Bazley against Temple for masses 3, 1 and 20 and charges −3/4, −1 and 4

In the 3D continuum (ħ = 1), three particles with masses 3, 1 and 20 and charges −3/4, −1 and 4 have
H = p₁²/6 + p₂²/2 + p₃²/40 + 3/(4r₁₂) − 3/r₁₃ − 4/r₂₃.
E is the bottom of the spectrum at zero total momentum.

Final and intermediate bounds are rounded outwards (lower ones down, upper ones up), with the masses around a fixed centre rounded up. Gaps come from the printed bounds.

1. Bazley's projection. Since p₃² = (p₁ + p₂)² = p₁²/2 − p₂² + 2((1/2)p₁ + p₂)², the kinetic energy is at least that of masses 2.80 and 1.06 around a fixed centre. Without 3/(4r₁₂) the ground state is exp(−8.4r₁₃ − 4.24r₂₃), at −12.6 − 8.48 = −21.08, and the next level is 6.36 higher. That alone gives E ≥ −21.08. The bare ground state has ⟨r₁₂⟩ = 3/16.8 + 3/8.48 − (3·8.4² + 7·8.4·4.24 + 3·4.24²)/(2·12.64³) ≤ 0.4049, so by Cauchy–Schwarz 3/(4r₁₂) is at least (3/4)/0.4049 times its projector. That lifts this one state and leaves the next level where it is.
E ≥ −21.08 + min((3/4)/0.4049, 6.36) ≥ −19.228. It also shows that H's second level is at least −14.72.

2. Unscreened exponents. For ψ = exp(−7.83r₁₃ − 3.81r₂₃),
Hψ/ψ = −19.371825 + 0.0015/r₁₃ + 0.0005/r₂₃ + 3/(4r₁₂) − 1.491615·cos θ, with θ the angle at 3.
1/r₁₃ has mean and standard deviation 7.83, and 1/r₂₃ has 3.81; cos θ has mean 0 and variance 1/3. These are independent. Particle 2's cloud has the potential 1/r − (3.81 + 1/r)e^(−7.62r), and ⟨1/r₁₂²⟩ = ∫k dk/((1 + k²/245.2356)(1 + k²/58.0644))².
⟨1/r₁₂⟩ = 7.83·3.81·(7.83² + 3·7.83·3.81 + 3.81²)/11.64³ ≈ 3.12722
⟨1/r₁₂²⟩ = 2·29.8323²·75.825/46.7928² − 8·29.8323⁴·ln(7.83/3.81)/46.7928³ ≈ 17.0908, so Var(1/r₁₂) ≈ 7.3113
⟨1/(r₁₂r₁₃)⟩ = 7.83²·3.81·15.45/11.64² ≈ 26.6361, so their covariance is about 2.1500
⟨1/(r₁₂r₂₃)⟩ = 3.81²·7.83·19.47/11.64² ≈ 16.3332, so their covariance is about 4.4185
⟨cos θ/r₁₂⟩ = 29.8323²/11.64³ ≈ 0.56431
H's mean is −19.371825 + 0.0015·7.83 + 0.0005·3.81 + (3/4)·3.12722, between −17.013 and −17.012, so E ≤ −17.012. Its variance, about (0.0015·7.83)² + (0.0005·3.81)² + 1.491615²/3 + (9/16)·7.3113 + 0.00225·2.1500 + 0.00075·4.4185 − 2.2374225·0.56431, is at most 3.600.
Temple's inequality, mean − variance/(second level − mean), gives E ≥ −17.013 − 3.600/(17.012 − 14.72) ≥ −18.584.

3. Screened exponents. For ψ = exp(−7.7r₁₃ − 3.3r₂₃),
Hψ/ψ = −102487/6000 − 29/(600r₁₃) − 0.535/r₂₃ + 3/(4r₁₂) − 1.2705·cos θ.
1/r₁₃ has mean and standard deviation 7.7, and 1/r₂₃ has 3.3.
⟨1/r₁₂⟩ = 7.7·3.3·(7.7² + 3·7.7·3.3 + 3.3²)/11³ = 2.7951
⟨1/r₁₂²⟩ = 2·25.41²·70.18/48.4² − 8·25.41⁴·ln(7.7/3.3)/48.4³ ≈ 13.76325, so Var(1/r₁₂) ≈ 5.9507
⟨1/(r₁₂r₁₃)⟩ = 7.7²·3.3·14.3/11² = 23.1231, so their covariance is about 1.6008
⟨1/(r₁₂r₂₃)⟩ = 3.3²·7.7·18.7/11² = 12.9591, so their covariance is about 3.7353
⟨cos θ/r₁₂⟩ = 25.41²/11³ = 0.4851
H's mean is −102487/6000 − (29/600)·7.7 − 0.535·3.3 + (3/4)·2.7951, between −17.123 and −17.122, so E ≤ −17.122. Its variance, about ((29/600)·7.7)² + (0.535·3.3)² + 1.2705²/3 + (9/16)·5.9507 − 0.0725·1.6008 − 0.8025·3.7353 − 1.90575·0.4851, is at most 3.103.
Temple's inequality gives E ≥ −17.123 − 3.103/(17.122 − 14.72) ≥ −18.415.

4. Retuned exponents, aimed at Temple's bound. For ψ = exp(−7.76r₁₃ − 3.55r₂₃),
Hψ/ψ = −21789623/1200000 − 19/(750r₁₃) − 0.2725/r₂₃ + 3/(4r₁₂) − 1.3774·cos θ.
1/r₁₃ has mean and standard deviation 7.76, and 1/r₂₃ has 3.55.
⟨1/r₁₂⟩ = 7.76·3.55·(7.76² + 3·7.76·3.55 + 3.55²)/11.31³ ≈ 2.960277
⟨1/r₁₂²⟩ = 2·27.548²·72.8201/47.6151² − 8·27.548⁴·ln(7.76/3.55)/47.6151³ ≈ 15.37310, so Var(1/r₁₂) ≈ 6.6099
⟨1/(r₁₂r₁₃)⟩ = 7.76²·3.55·14.86/11.31² ≈ 24.83393, so their covariance is about 1.8622
⟨1/(r₁₂r₂₃)⟩ = 3.55²·7.76·19.07/11.31² ≈ 14.57954, so their covariance is about 4.0706
⟨cos θ/r₁₂⟩ = 27.548²/11.31³ ≈ 0.52456
H's mean is −21789623/1200000 − (19/750)·7.76 − 0.2725·3.55 + (3/4)·2.960277, between −17.102 and −17.101, so E ≤ −17.101. Its variance, about ((19/750)·7.76)² + (0.2725·3.55)² + 1.3774²/3 + (9/16)·6.6099 − 0.038·1.8622 − 0.40875·4.0706 − 2.0661·0.52456, is at most 2.507.
Temple's inequality gives E ≥ −17.102 − 2.507/(17.101 − 14.72) ≥ −18.155.

Result: −18.155 ≤ E ≤ −17.122. Relative to the trial state's total binding, 17.122, the gaps are 23.1% (no repulsion), 12.3% (Bazley), 8.5% (Temple, unscreened exponents), 7.6% (Temple, screened exponents) and 6.0% (Temple, retuned exponents). A large basis gives −17.147 (uncertified), 1.008 above the lower bound and 0.025 below the upper. By Eckart's inequality, the ground state's weight in exp(−7.7r₁₃ − 3.3r₂₃) is at least (17.122 − 14.72)/(18.155 − 14.72) ≥ 0.69.

Second case. Three particles with masses 3, 1 and 20 and charges −1, −1 and 6 have
H = p₁²/6 + p₂²/2 + p₃²/40 + 1/r₁₂ − 6/r₁₃ − 6/r₂₃.

1. Bazley's projection. Since p₃² = (p₁ + p₂)² = 2p₁²/3 − 2p₂² + 3((1/3)p₁ + p₂)², the kinetic energy is at least that of masses 2.73 and 10/9 around a fixed centre. Without 1/r₁₂ the ground state is exp(−16.38r₁₃ − 20r₂₃/3), at −49.14 − 20 = −69.14, and the next level is 15 higher. That alone gives E ≥ −69.14. The bare ground state has ⟨r₁₂⟩ = 3/32.76 + 3/(40/3) − (3·16.38² + 7·16.38·(20/3) + 3·(20/3)²)/(2·(3457/150)³) ≤ 0.2471, so by Cauchy–Schwarz 1/r₁₂ is at least 1/0.2471 times its projector.
E ≥ −69.14 + min(1/0.2471, 15) ≥ −65.094. It also shows that H's second level is at least −54.14.

2. Unscreened exponents. For ψ = exp(−15.7r₁₃ − 5.71r₂₃),
Hψ/ψ = −77233283/1200000 + 11/(600r₁₃) − 0.0045/r₂₃ + 1/r₁₂ − 4.48235·cos θ, with θ the angle at 3.
1/r₁₃ has mean and standard deviation 15.7, and 1/r₂₃ has 5.71; cos θ has mean 0 and variance 1/3. These are independent. Particle 2's cloud has the potential 1/r − (5.71 + 1/r)e^(−11.42r), and ⟨1/r₁₂²⟩ = ∫k dk/((1 + k²/985.96)(1 + k²/130.4164))².
⟨1/r₁₂⟩ = 15.7·5.71·(15.7² + 3·15.7·5.71 + 5.71²)/21.41³ ≈ 5.00604
⟨1/r₁₂²⟩ = 2·89.647²·279.0941/213.8859² − 8·89.647⁴·ln(15.7/5.71)/213.8859³ ≈ 44.6485, so Var(1/r₁₂) ≈ 19.588
⟨1/(r₁₂r₁₃)⟩ = 15.7²·5.71·27.12/21.41² ≈ 83.2706, so their covariance is about 4.6758
⟨1/(r₁₂r₂₃)⟩ = 5.71²·15.7·37.11/21.41² ≈ 41.4409, so their covariance is about 12.856
⟨cos θ/r₁₂⟩ = 89.647²/21.41³ ≈ 0.81888
H's mean is −77233283/1200000 + (11/600)·15.7 − 0.0045·5.71 + 5.00604, between −59.093 and −59.092, so E ≤ −59.092. Its variance, about ((11/600)·15.7)² + (0.0045·5.71)² + 4.48235²/3 + 19.588 + (11/300)·4.6758 − 0.009·12.856 − 8.9647·0.81888, is at most 19.09.
Temple's inequality, mean − variance/(second level − mean), gives E ≥ −59.093 − 19.09/(59.092 − 54.14) ≥ −62.949.

3. Screened exponents. For ψ = exp(−15.5r₁₃ − 5r₂₃),
Hψ/ψ = −28403/480 − 7/(120r₁₃) − 0.75/r₂₃ + 1/r₁₂ − 3.875·cos θ.
1/r₁₃ has mean and standard deviation 15.5, and 1/r₂₃ has 5.
⟨1/r₁₂⟩ = 15.5·5·(15.5² + 3·15.5·5 + 5²)/20.5³ ≈ 4.47766
⟨1/r₁₂²⟩ = 2·77.5²·265.25/215.25² − 8·77.5⁴·ln(15.5/5)/215.25³ ≈ 36.0301, so Var(1/r₁₂) ≈ 15.981
⟨1/(r₁₂r₁₃)⟩ = 15.5²·5·25.5/20.5² ≈ 72.8896, so their covariance is about 3.4859
⟨1/(r₁₂r₂₃)⟩ = 5²·15.5·36/20.5² ≈ 33.1945, so their covariance is about 10.806
⟨cos θ/r₁₂⟩ = 77.5²/20.5³ ≈ 0.69718
H's mean is −28403/480 − (7/120)·15.5 − 0.75·5 + 4.47766, between −59.350 and −59.349, so E ≤ −59.349. Its variance, about ((7/120)·15.5)² + (0.75·5)² + 3.875²/3 + 15.981 − (7/60)·3.4859 − 1.5·10.806 − 7.75·0.69718, is at most 13.85.
Temple's inequality gives E ≥ −59.350 − 13.85/(59.349 − 54.14) ≥ −62.009.

4. Retuned exponents, aimed at Temple's bound. For ψ = exp(−15.6r₁₃ − 5.3r₂₃),
Hψ/ψ = −61.39125 − 0.02/r₁₃ − 0.435/r₂₃ + 1/r₁₂ − 4.134·cos θ.
1/r₁₃ has mean and standard deviation 15.6, and 1/r₂₃ has 5.3.
⟨1/r₁₂⟩ = 15.6·5.3·(15.6² + 3·15.6·5.3 + 5.3²)/20.9³ ≈ 4.704774
⟨1/r₁₂²⟩ = 2·82.68²·271.45/215.27² − 8·82.68⁴·ln(15.6/5.3)/215.27³ ≈ 39.62884, so Var(1/r₁₂) ≈ 17.494
⟨1/(r₁₂r₁₃)⟩ = 15.6²·5.3·26.2/20.9² ≈ 77.36309, so their covariance is about 3.9686
⟨1/(r₁₂r₂₃)⟩ = 5.3²·15.6·36.5/20.9² ≈ 36.61648, so their covariance is about 11.681
⟨cos θ/r₁₂⟩ = 82.68²/20.9³ ≈ 0.74879
H's mean is −61.39125 − 0.02·15.6 − 0.435·5.3 + 4.704774, between −59.304 and −59.303, so E ≤ −59.303. Its variance, about (0.02·15.6)² + (0.435·5.3)² + 4.134²/3 + 17.494 − 0.04·3.9686 − 0.87·11.681 − 8.268·0.74879, is at most 12.10.
Temple's inequality gives E ≥ −59.304 − 12.10/(59.303 − 54.14) ≥ −61.648.

Result: −61.648 ≤ E ≤ −59.349. Relative to the trial state's total binding, 59.349, the gaps are 16.5% (no repulsion), 9.7% (Bazley), 6.1% (Temple, unscreened exponents), 4.5% (Temple, screened exponents) and 3.9% (Temple, retuned exponents). A large basis gives −59.391 (uncertified). By Eckart's inequality, the ground state's weight in exp(−15.5r₁₃ − 5r₂₃) is at least (59.349 − 54.14)/(61.648 − 54.14) ≥ 0.69.